Quantum free energy of scalar vibrations on the martini lattice at T = 1/2

The infinite martini lattice has sites A, B, C and D in each cell (r₁,r₂). The bonds are A–B, A–C, A–D(0,−1), B–C, B–D(−1,0), C–D and their translates, where a bare letter means cell 0. Each site has one displacement u, with mass 1 on A, B, C and 2 on D. Bonds have energy ½κ(u − u′)², with κ = 1 on every bond. With ħ and Boltzmann's constant 1, bound W, the excess of the quantum over the classical free energy per mode.

Bounds are rounded outwards (lower ones down, upper ones up), and the gaps between them come from the printed numbers.

W is the mean of g = T ln(sinh y/y), y = √x, over the eigenvalues x = ω² of D, the matrix of force constants with each row divided by the mass of its site. As a sum of T ln(1 + x/ν²) over Matsubara frequencies ν, g(x) has derivatives of alternating sign. The absolute entries of D map the site weights (2, 2, 2, 1) to (11, 11, 11, 9/2), at most 11/2 times as much, so x ≤ 11/2.

Each of the three sites A, B and C has one spring to mass 2 and two springs to mass 1, so Dᵢᵢ = 3 and (D²)ᵢᵢ = 3² + 1/2 + 2×1 = 23/2.
Site D has three springs to mass 1, so Dᵢᵢ = 3/2 and (D²)ᵢᵢ = (3/2)² + 3×1/2 = 15/4.

For k = 0, 1, …, the moments mₖ = ⟨xᵏ⟩ begin 1, 21/8, 153/16, 1221/32, 10065/64, 84141/128, 708537/256, 5993589/512. The means of (11/2 − x)xᵏ begin 23/8, 39/8, 231/16, 1683/32, 13287/64, 108507/128.

A Gauss, Radau or Lobatto rule replaces the spectrum by a few weighted nodes with the same moments up to order K, fixing none, one or both ends of x's range as nodes. The others are the roots of a polynomial that is orthogonal under the weight which vanishes at those ends. The rule integrates a Hermite interpolant of g, whose remainder has one sign, so rules with a node at 0 give lower bounds and the others upper bounds.
K = 1: Lobatto gives (23/44) g(0) + (21/44) g(11/2), so W ≥ 0.188.
   Gauss gives g(21/8), so W ≤ 0.203.
K = 2: Radau gives (19/68) g(0) + (49/68) g(51/14), so W ≥ 0.19703.
   Radau gives (529/700) g(39/23) + (171/700) g(11/2) ≈ 0.10133 + 0.09655, so W ≤ 0.19788.
K = 3: Lobatto gives (757/3388) g(0) + 0.648465 g(77/26) + (31/242) g(11/2) ≈ 0 + 0.1466766 + 0.0506287, so W ≥ 0.197305.
   Gauss, from the roots of 114x² − 557x + 372, gives 0.44467 g(0.79829) + 0.55533 g(4.0877) ≈ 0.028832 + 0.168537, so W ≤ 0.197369.
K = 4: Radau, from the roots of 2x² − 11x + 11, gives (5/44) g(0) + 0.3779027 g((11 − √33)/4) + 0.5084609 g((11 + √33)/4) ≈ 0 + 0.0397015 + 0.1576540, so W ≥ 0.197355.
   Radau, from the roots of 1514x² − 6897x + 4092, gives 0.41016 g(0.70125) + 0.55094807 g(3.8542341) + 0.0388894 g(11/2) ≈ 0.0234322 + 0.1585563 + 0.0153703, so W ≤ 0.197359.

Gaps are relative to the last row's midpoint, W ≈ 0.197.
K | W ≥ | W ≤ | gap/W
5 | 0.19735633 | 0.19735657 | 0.00012%
6 | 0.197356495 | 0.197356514 | 9.6×10⁻⁶%
These rules and 20 exact moments took 0.06 s. The Wigner–Kirkwood series begins 7/32 − 17/640 + 407/60480 − 671/322560 ≈ 0.1968. Over a range of T, K = 6 gives:
T | W ≥ | W ≤
2 | 0.054278 | 0.054279
1 | 0.106249 | 0.106250
1/2 | 0.197356 | 0.197357
1/4 | 0.324718 | 0.324727
1/8 | 0.45522 | 0.45558

Doubling the mass of every C changes the moments to 1, 9/4, 29/4, 105/4, 401/4, …, and K = 6 then gives 0.170980738 ≤ W′ ≤ 0.170980763. The reduced isotopic partition-function ratio r per C has ln r = 4(W − W′)/T, so 0.21100585 ≤ ln r ≤ 0.21100621, where Bigeleisen and Mayer's first-order formula gives 0.250.